How low can the lattice energy of rigid-ion CeSiO₄ be, over all crystal structures?

Ions are modelled as classical hard spheres with central point charges: Ce⁴⁺ of radius 0.95 Å, Si⁴⁺ of radius 0.35 Å and O²⁻ of radius 1.4 Å. Two ions that don't overlap have the energy Z_i Z_j/r, with r in Å, so the unit is e²/(4πε₀ Å), about 14.4 eV. The radii only define a model, which needn't reproduce a real compound. Bound E₀, the infimum of the Ewald energy per formula unit over all periodic arrangements with the composition CeSiO₄, at any density and with any cell.

Bounds are rounded outwards (lower ones down, upper ones up), and the separate crystals' energies up. Gaps come from the printed bounds, as does the final percentage saved, which is rounded up.

Onsager spreads each charge over its ion's surface. By Newton's theorem no pair energy changes, and the total with the self-energies Z²/(2R) is a nonnegative field energy. So E₀ ≥ −(16/0.95 + 16/0.35 + 16/1.4)/2 ≈ −(16.8421 + 45.7143 + 11.4286)/2 ≥ −37.0. Shells of like sign may overlap, since that only lowers their repulsion. So the cations' shells can grow by δ if the anions' shrink by δ. The best δ solves 16/(0.95 + δ)² + 16/(0.35 + δ)² = 16/(1.4 − δ)², and δ = 0.59 gives E₀ ≥ −(16/1.54 + 16/0.94 + 16/0.81)/2 ≈ −(10.3896 + 17.0213 + 19.7531)/2 ≥ −23.59.

The contact distances are Ce–Ce 1.9, Ce–Si 1.3, Ce–O 2.35, Si–Si 0.7, Si–O 1.75, O–O 2.8, and the radius ratios are 0.68 and 0.25. Each structure type (or its antitype) below has its free parameters tuned within a range and is shrunk until ions touch. Only the nearest shells are listed.
type | O around Ce | O around Si | touching, to 0.5% | volume (Å³) | E, at most
zircon (c/a = 0.86) | 4 at 2.35, 4 at 2.55 | 4 at 1.75, 4 at 3.49 | Ce–O, Si–O, O–O | 86.4 | −18.29
TlAlF₄ (c/a = 1.71) | 8 at 3.13, 8 at 3.92 | 6 at 1.98, 16 at 4.43 | O–O | 106 | −15.96
The first is I4₁/amd (origin choice 1) with a = 7.380 and c/a = 0.86, Ce at (0, 0, 0), Si at (0, 0, 1/2), O at (0, 0.19, 0.335). Separate crystals, CeO₂ (fluorite type, −8.311) + SiO₂ (ideal cristobalite type, −10.179), give −18.49, which is lower.
The zircon type lies 5.3 above the better smearing bound. No shells overlap in it, so all of that is field energy.

More generally, replace each pair energy by a smooth h_ij(r) that is no larger beyond contact. If the matrix of Fourier transforms ĥ_ij(k) is positive semidefinite, the sum of h over all pairs and self-pairs is a sum of squares over k, so E₀ ≥ −[h_CeCe(0) + h_SiSi(0) + 4h_OO(0)]/2. A semidefinite program takes h_ij as a Gaussian-smoothed pair energy plus a polynomial in r² times a Gaussian, and interval arithmetic verifies it. Its dual is the relaxed optimum, a set of neighbour shells (uncertified, and counted only above 0.02 neighbours) that no crystal need have. Gaps are relative to the best lattice energy found.
method | O touching Ce | O touching Si | h_CeCe(0), h_SiSi(0), h_OO(0) | lower bound | gap | seconds (per Gaussian width)
ionic radii | – | – | 16.842, 45.714, 2.857 | −37.0 | 100% | –
shifted radii | – | – | 10.390, 17.021, 4.938 | −23.59 | 28% | –
degree 3 | 7.44 | 6.85 | 8.585, 12.230, 4.945 | −20.30 | 9.8% | 1.5
degree 7 | 5.72 | 6.43 | 8.215, 11.869, 4.777 | −19.60 | 6.0% | 3.0
degree 15 | 5.8 | 6.3 | 8.208, 11.861, 4.760 | −19.56 | 5.8% | 4.7
degree 23 | 5.8 | 6.3 | 8.207, 11.860, 4.760 | −19.56 | 5.8% | 7.8
So −19.56 ≤ E₀ ≤ −18.49.

nearest shells | relaxed optimum | zircon type
Ce around Ce | 8.36 at 4.24, 0.16 at 5.12 | 4 at 4.02, 4 at 6.02
Si around Ce | 3.12 at 3.67, 9.1 at 5.81 | 2 at 3.17, 4 at 4.02
O around Ce | 5.8 at 2.35, 14.1 at 4.16 | 4 at 2.35, 4 at 2.55
Si around Si | 8.44 at 3.11, 3.46 at 3.75 | 4 at 4.02, 4 at 6.02
O around Si | 6.3 at 1.75, 23.3 at 3.55 | 4 at 1.75, 4 at 3.49
O around O | 12.3 at 2.80, 13 at 4.31 | 2 at 2.80–2.81, 2 at 2.88
Without the hard cores between like charges, the bound falls to −21.15, and the optimum has O–O pairs at 2.13.

So forming CeSiO₄ from the separate crystals above can save at most 5.8% of their lattice energy.